Raising a lower bound with batches of operators: 8 electrons in 6 orbitals of difluoramine with its N–F3 bond stretched to 3.40 Å

Difluoramine (F₂HN, SMILES FNF, with its heavy atoms numbered from the left), with its N–F3 bond stretched from 1.38 to 3.40 Å. Bond lengths in Å: N–H 1.04. We keep 8 electrons in 6 atom-centred combinations of RHF/6-31G* orbitals, and freeze the other 18. They are 1 = sp(N→H), 2 = s(H), 3 = p(N→F3), 4 = p(F3→N), 5 = sp(N), 6 = p(F3).

Let a_p and b_p remove an up and a down electron from orbital p, and E_pq = a_p†a_q + b_p†b_q. Then H = Σ h_pq E_pq + ½ Σ (pq|rs) (E_pq E_rs − δ_qr E_ps) is defined by these rounded integrals, with h_pq = h_qp and (pq|rs) = (qp|rs) = (rs|pq). Any others are set to zero. That can drop small repulsion integrals. With that and the rounding, this H is only a model of the active space. Energies are in millihartree.
h11 = −3695, h22 = −2494, h33 = −3253, h44 = −3178, h55 = −3557, h66 = −3190, h12 = −434, h13 = −26, h14 = −1, h15 = −199, h23 = −11, h24 = 1, h25 = −132, h34 = 20, h35 = −54, h45 = 4, h46 = −1
(11|11) = 975, (11|22) = 531, (11|33) = 695, (11|44) = 159, (11|55) = 642, (11|66) = 151, (22|22) = 793, (22|33) = 393, (22|44) = 142, (22|55) = 356, (22|66) = 137, (33|33) = 681, (33|44) = 167, (33|55) = 648, (33|66) = 157, (44|44) = 849, (44|55) = 168, (44|66) = 786, (55|55) = 818, (55|66) = 159, (66|66) = 897
(12|12) = 18, (13|13) = 71, (15|15) = 41, (23|23) = 5, (25|25) = 12, (35|35) = 94, (46|46) = 43
(11|12) = 14, (11|15) = 41, (11|34) = −12, (11|35) = −2, (22|12) = 41, (22|15) = 25, (22|23) = −3, (22|24) = −2, (22|25) = −50, (22|34) = −2, (22|35) = −3, (33|12) = −8, (33|13) = 3, (33|15) = 17, (33|25) = 17, (33|34) = −12, (33|35) = 5, (44|13) = 7, (44|14) = 2, (44|23) = 4, (44|25) = 3, (44|35) = 15, (44|45) = −3, (55|12) = −24, (55|13) = −5, (55|15) = −18, (55|23) = 2, (55|25) = 41, (55|34) = −12, (66|13) = 7, (66|23) = 4, (66|25) = 3, (66|35) = 14, (66|45) = −2
(12|15) = 6, (12|25) = −7, (13|23) = 3, (13|35) = 44, (15|25) = −12, (15|35) = −3, (23|35) = 6, (35|45) = −2

E₀ is the lowest energy of this finite-basis H for 8 electrons with total spin 0. ⟨H⟩ is linear in the moments γ_pq = ⟨E_pq⟩ and Γ(pq|rs) = ⟨E_pq E_rs⟩ − δ_qr γ_ps, the spin-free one- and two-electron reduced density matrices (RDMs). As H is real, we can take the state to be real, with γ_pq = γ_qp and Γ(pq|rs) = Γ(rs|pq) = Γ(qp|sr). Minimizing ⟨H⟩ over all values of the moments that meet a chosen set of necessary conditions is a semidefinite program, and gives a lower bound (the variational 2-RDM method, or bootstrap).

Our operators are the excitations E_pq, the triplet excitations M_pq = √6 b_p†a_q, the singlet pairs S_pq = b_q a_p + b_p a_q, the triplet pairs T_pq = √6 a_q a_p, the hole pairs S† and T†, and c_p = √2 a_p and c†. The square roots only clear fractions. Averaging a state over all directions of its spin leaves γ and Γ unchanged, so we always do so, for trial states too. Then γ and Γ determine the averages of our operators' products.

The N-representability conditions that we impose are:
- Sum rules, two for the number of electrons and one for the total spin: Σ γ_pp = 8, Σ_r Γ(pq|rr) = 7γ_pq and Σ_r Γ(pr|rq) = −2γ_pq.
- Box bounds: 0 ≤ γ_pp ≤ 2, 0 ≤ Γ(pp|qq) ≤ 4, and any other γ is within ±1 and Γ within ±2.
- ⟨A†A⟩ ≥ 0 for each single operator A above.
- The square O†O has ⟨O†O⟩ ≥ 0 for every real combination O of the operators in a chosen basis, so that their moment matrix ⟨A†B⟩ is positive semidefinite. It has a block for each type of operator, and the constant 1 counts as type E. Complete blocks give the P (S, T), Q (S†, T†) and G (E, M) conditions.

This H is small enough to diagonalize, so we do that first. To make a trial state, we take the main kets of the exact lowest state, and optimize and round their amplitudes. This trial state, which we don't normalize, gives an upper bound. In its kets, pq creates the singlet pair a_p†b_q† + a_q†b_p†, and pp creates a_p†b_p†.
ψ = 50|11 34 55 66⟩ + 49|12 34 55 66⟩ + 30|22 34 55 66⟩ + 8|11 44 55 66⟩ + 5|12 44 55 66⟩ + 4|13 24 55 66⟩ − 3|11 25 34 66⟩ + 3|11 33 55 66⟩ − 3|11 36 44 55⟩ + 3|12 33 55 66⟩ − 3|12 36 44 55⟩ − 2|11 22 34 66⟩ − 2|22 36 44 55⟩ + 2|22 44 55 66⟩ − |11 33 45 66⟩ − |12 33 45 66⟩
Its energy is U ≈ −16580.273. The orbitals hold 1.21, 0.79, 0.99, 1.01, 2.00 and 2.00 electrons. By the gap we mean U minus the lower bound, and by a gain or loss a rise or fall of the lower bound. We also solve with complete blocks beforehand, and use that bound and E₀ to judge our progress and decide when to stop.

We start from 109 operators, and add 2 by a quick search that, after each solve, takes the candidate with the highest estimated gain per operator. That gives this basis:
Complete blocks: E, M, S, T
Block S†: S44†, S66†
The bound is then −16604.05.

For a large molecule, one solve for each operator is too slow, so here we add batches of up to 5. A candidate is an operator or small group that would give its block a negative eigenvalue at the minimizer, and its square is that of the lowest eigenvector. In each round we shortlist up to 80 candidates, by cheap estimates that use ψ. Choices are made before rounding, and ties or very near ties are broken arbitrarily. Gains, losses and computed bounds follow from the rounded gaps, so a very small gain or loss shows as zero. Moments, matrix entries, weights and other diagnostics are each rounded from unrounded values, so they can disagree in the last digits, or show as zero when small. Numbers are computed in floating point unless they are called proved. Proved bounds are rounded outwards, and the windows between them come from the printed numbers. By the minimizer we mean the optimal moments, taken near their analytic centre if they aren't unique.

If a square averages to −v at the minimizer, forcing it up to zero should raise the bound by about kv²/2, where k is its stiffness. A new operator often gains more than that, since it allows other squares too. One extra solve gives the stiffness of every square: 1/k = gᵀ(∇²Φ)⁻¹g, where g is the gradient of that average with respect to the independent moments, and Φ = −μ Σ log det is the interior-point solver's barrier, summed over the blocks and scalar inequalities, at the central path's point with μ = gap/200.

Candidates can overlap, if they push the minimizer the same way. With C_ij = g_iᵀ(∇²Φ)⁻¹g_j, the overlap of two is C_ij/√(C_ii C_jj), and a batch's joint estimate is the maximum of w·v − wᵀCw/2 over weights w ≥ 0. We fill batches in several ways: by violation per operator, by estimate per operator, by whatever adds most to the joint estimate per operator, and by estimate within each of the two most promising blocks, if that gives a full batch that is new. To offset the factors √6, we divide the violations in blocks M, T and T† by 3 before comparing them. We then solve again for each batch and keep the best. The gains of single candidates and pairs are shown only for comparison, and the pairs are mostly those with the lowest and highest overlaps.

The dual solution is a certificate: it writes ⟨H⟩ as the bound plus nonnegative terms, such as weighted squares. A term's slack is its value in ψ, so the slacks add up to the gap and show where the bound, or ψ, falls short. In a tight certificate, an operator's square can therefore have a large weight only if the operator nearly annihilates ψ. A certificate's split into squares isn't unique, so squares that we quote in different places can come from different splits.

Round 1. The gap is 23.78.
Terms with most slack, taking at most one from each block: the square of E53 + 0.45 E13 + 0.44 E31 − 0.53 + … with weight 130 has 8; the square of M53 − 0.52 M32 + 0.51 M13 + 0.38 M23 + … with weight 27 has 5.
The candidates in any of the batches:
add | lowest eigenvector of the enlarged matrix | eigenvalue −v | eigenvector's square in ψ | k | kv²/2 | gain
S16† | 0.8 S44† + 0.7 S16† − 0.1 S66† | −0.031 | 0.0045 | 17 | 0.01 | 0.00
S33†, S55† | 0.8 S55† + 0.7 S33† − 0.06 S44† + … | −0.36 | 0.013 | 150 | 10 | 9.60
S34† | S44† + 0.1 S34† + 0.03 S66† | −0.038 | 0.016 | 280 | 0.20 | 1.41
S56† | 0.8 S44† − 0.6 S56† + … | −0.050 | 0.0041 | 6.2 | 0.01 | 0.00
T36†, T46† | 0.7 T46† + 0.7 T36† | −0.048 | 0 | 120 | 0.14 | 0.29
Some pairs of them:
one | other | overlap | gain from both
S16† | S56† | 0.34 | 0.00
S33†, S55† | S56† | −0.02 | 9.60
S33†, S55† | T36†, T46† | 0.08 | 9.63
S34† | T36†, T46† | −0.28 | 2.46
The batches:
filled by | candidates | sum of estimates | joint estimate | gain
most violated | S33†, S55†; S56†; S34†; S16† | 10.22 | 10 | 11.39
highest estimates | S33†, S55†; S34†; T36†, T46† | 10.34 | 10 | 11.79
best joint estimate | S33†, S55†; S34†; T36†, T46† | 10.34 | 10 | 11.79
We keep S33†, S34†, S55†, T36† and T46†. To see why S44† and S34† go together, note that S44†|12 33 55 66⟩ = −S34†|12 34 55 66⟩. These kets have amplitudes 3 and 49 in ψ, so they cancel in S44† + 0.061 S34†. Its square averages to 0.00087 in ψ, against 0.0068 for S44† alone. The new certificate has S34† in the square of S44† + 0.06 S34† + …, with weight 133.

Round 2. The gap is 11.99.
Terms with most slack: the square of E13 + 0.99 E53 + 0.8 E31 − 0.67 E32 + … with weight 60 has 3.5; the square of M53 + 0.76 M13 + 0.63 M23 − 0.55 M32 + … with weight 22 has 2.4.
The candidates in any of the batches:
add | eigenvector | −v | in ψ | k | kv²/2 | gain
S11† | 0.9 S55† + 0.4 S33† + 0.3 S11† + 0.06 S44† + … | −0.031 | 0.021 | 1600 | 0.77 | 1.71
S11†, S12†, S15†, S25† | 0.7 S33† + 0.5 S15† + 0.4 S25† + 0.3 S11† + … | −0.16 | 0.001 | 280 | 3.6 | 5.82
S15† | 0.7 S15† + 0.7 S33† − 0.1 S44† + 0.09 S34† + … | −0.11 | 0.001 | 120 | 0.73 | 1.01
S22† | S55† + 0.3 S33† + 0.1 S22† + 0.1 S44† + … | −0.013 | 0.0078 | 8300 | 0.70 | 0.69
S25† | 0.7 S25† + 0.7 S33† − 0.1 S44† + 0.09 S34† + … | −0.082 | 0.0034 | 200 | 0.67 | 1.10
S46† | 0.7 S46† − 0.5 S44† + 0.5 S66† − 0.1 S33† + … | −0.044 | 0.0012 | 4.1 | <0.01 | 0.05
S56† | 0.7 S44† − 0.6 S56† + 0.2 S66† + 0.06 S33† + … | −0.035 | 0.0007 | 8.6 | 0.01 | 0.01
T16† | 0.9 T46† − 0.4 T36† − 0.2 T16† | −0.0021 | 0.00015 | 960 | <0.01 | 0.01
T26† | T46† − 0.05 T26† + … | −0.00029 | 0.000016 | 15000 | <0.01 | 0.01
T35† | 0.7 T46† + 0.6 T35† + 0.3 T36† | −0.0076 | 0.0020 | 94 | <0.01 | 0.00
T45† | 0.7 T46† − 0.6 T45† − 0.3 T36† | −0.0037 | 0.0019 | 110 | <0.01 | 0.00
T56† | 0.7 T56† + 0.6 T46† − 0.4 T36† | −0.018 | 0 | 53 | 0.01 | 0.02
Some pairs of them:
one | other | overlap | gain from both
S11† | S15† | −0.45 | 3.60
S15† | S25† | 0.87 | 1.27
T16† | T56† | 0.61 | 0.02
T26† | T45† | 0.04 | 0.01
The batches:
filled by | candidates | sum of estimates | joint estimate | gain
most violated | S15†; S25†; S46†; S56†; S11† | 2.18 | 2.7 | 3.73
highest estimates | S11†, S12†, S15†, S25†; S22† | 4.30 | 5.1 | 6.00
best joint estimate | S11†, S12†, S15†, S25†; S22† | 4.30 | 5.1 | 6.00
block T† only | T56†; T35†; T16†; T45†; T26† | 0.01 | 0.01 | 0.10
We keep S11†, S12†, S15†, S22† and S25†. The operator S22† + 1.2 S12† puts an electron into the bonding combination of s(H) and sp(N→H), φ2 + 1.2φ1 (where φ_p is orbital p), which already holds 1.98 electrons. So its square averages to only 0.022 in ψ, against 1.3 for S22† alone. The new certificate has S22† in the square of S22† − 0.88 S15† − 0.78 S11† + 0.52 S12† + …, with weight 19, and its cross terms with S22† supply 40 of the coefficient 82 of Γ(12|22) in ⟨H⟩.

Round 3. The gap is 5.99.
Terms with most slack: the square of M11 − 0.84 M12 + 0.41 M21 − 0.25 M52 + … with weight 80 has 0.9; the square of E32 − 0.98 E31 − 0.82 E53 − 0.57 + … with weight 21 has 0.8; the square of S55† + 0.35 S11† + 0.3 S33† + 0.28 S12† + … with weight 76 has 0.27.
The off-diagonal moments that lower the minimizer's energy most, relative to ψ, are γ35 = 0.046 (0.018 in ψ; coefficient −108 in ⟨H⟩, counting every term with this moment), Γ(13|35) = −0.047 (−0.015 in ψ; coefficient 88 in ⟨H⟩), Γ(34|55) = 0.42 (0.34 in ψ; coefficient −24 in ⟨H⟩) and γ25 = −0.029 (−0.036 in ψ; coefficient −264 in ⟨H⟩).
The candidates in any of the batches:
add | eigenvector | −v | in ψ | k | kv²/2 | gain
S13† | 0.7 S15† + 0.6 S33† − 0.3 S55† + 0.09 S13† + … | −0.0019 | 0.0036 | 8700 | 0.02 | 0.07
S14† | 0.9 S44† − 0.2 S15† − 0.2 S33† + 0.04 S14† + … | −0.00088 | 0.0016 | 12000 | <0.01 | 0.03
S16† | 0.8 S44† + 0.6 S16† + 0.1 S33† + 0.07 S34† + … | −0.039 | 0.0017 | 13 | 0.01 | 0.02
S23† | 0.7 S15† + 0.5 S33† + 0.3 S44† − 0.06 S23† + … | −0.0014 | 0.0031 | 12000 | 0.01 | 0.06
S26† | 0.8 S44† + 0.6 S26† + 0.07 S33† + 0.06 S34† + … | −0.029 | 0.0017 | 21 | 0.01 | 0.02
S35† | 0.7 S35† − 0.5 S15† − 0.3 S33† + 0.2 S55† + … | −0.0079 | 0.0014 | 550 | 0.02 | 0.13
S45† | 0.7 S44† − 0.7 S45† − 0.3 S66† + 0.05 S11† + … | −0.020 | 0.0012 | 72 | 0.01 | 0.04
S46† | 0.7 S46† − 0.5 S44† + 0.5 S66† − 0.09 S33† + … | −0.026 | 0.0015 | 5.2 | <0.01 | 0.04
S56† | 0.7 S44† − 0.7 S56† + 0.06 S34† + 0.06 S33† + … | −0.063 | 0.0009 | 8.8 | 0.02 | 0.02
T15†, T34† | 0.8 T34† + 0.5 T15† − 0.3 T46† + 0.1 T36† | −0.015 | 0.0039 | 110 | 0.01 | 0.03
T16†, T26†, T56† | 0.6 T56† − 0.5 T36† − 0.5 T16† − 0.4 T26† + … | −0.027 | <0.0001 | 27 | 0.01 | 0.12
T56† | 0.7 T56† − 0.6 T36† + 0.4 T46† | −0.0093 | 0 | 48 | <0.01 | 0.01
Some pairs of them:
one | other | overlap | gain from both
S13† | S23† | 0.83 | 0.27
S16† | S26† | 0.90 | 0.02
S23† | S56† | −0.01 | 0.08
S35† | T56† | −0.20 | 0.14
The batches:
filled by | candidates | sum of estimates | joint estimate | gain
most violated | S56†; S16†; S26†; S46†; S45† | 0.05 | 0.03 | 0.08
highest estimates | S56†; S35†; S13†; S45†; S23† | 0.08 | 0.05 | 1.18
best joint estimate | S56†; S35†; S23†; T56†; S14† | 0.05 | 0.06 | 0.67
block T† only | T15†, T34†; T16†, T26†, T56† | 0.02 | 0.02 | 0.14
We keep S13†, S23†, S35†, S45† and S56†. The operator S23† + 1.2 S13† puts an electron into the bonding combination of s(H) and sp(N→H), φ2 + 1.2φ1, which already holds 1.98 electrons. So its square averages to only 0.039 in ψ, against 0.68 for S23† alone. The new certificate has S23† in the square of S35† + 0.89 S13† + 0.52 S23† − 0.07 S25† + …, with weight 55, and its cross terms with S23† supply −58 of the coefficient −264 of γ25 in ⟨H⟩.

With 15 operators added, the bound is −16585.08 and the gap is 4.81. We stop here, because little is left to gain in this way.

To judge what completing one block would gain, we can add up kv²/2 over the negative eigenvectors that it would have at the last minimizer:
block | lowest eigenvalue | Σ kv²/2 | gain
S† | −0.033 | 0.05 | 0.68
T† | −0.050 | 0.02 | 0.71
Completing every block, which gives all of P, Q and G, would leave a gap of 3.88. Adding the T1 and T2 conditions as well, ⟨O†O + OO†⟩ ≥ 0 for every cubic O, would leave 1.585.

The sum-of-squares certificate for the conditions that we chose, rounded to rational numbers and verified in exact arithmetic, proves E₀ ≥ −16585.09. These are some of its main squares:
weight | operator | slack
279 | E22 + 0.46 E51 + 0.4 E12 − 1.54 + … | 0.36
190 | E11 − 0.53 E44 − 0.53 E66 + 0.65 + … | 0.24
80 | M12 − 0.87 M11 − 0.54 M21 + 0.31 M22 + … | 0.63
48 | S11† − 0.86 S22† + 0.57 S15† − 0.55 S25† + … | 0.19
39 | M22 + 0.51 M11 − 0.45 M21 − 0.27 M51 + … | 0.51
14 | S12 − 0.92 S22 − 0.41 S11 − 0.32 S33 + … | 0.05
Since E51 puts an electron into the nearly full sp(N), it nearly annihilates ψ, and its square averages to only 0.0035 there.

With the trial state, we have proved −16585.09 ≤ E₀ ≤ −16580.27, a window of 4.82. Our earlier diagonalization gave E₀ ≈ −16581.85, so the lower bound is off by 3.24 and the upper by 1.58.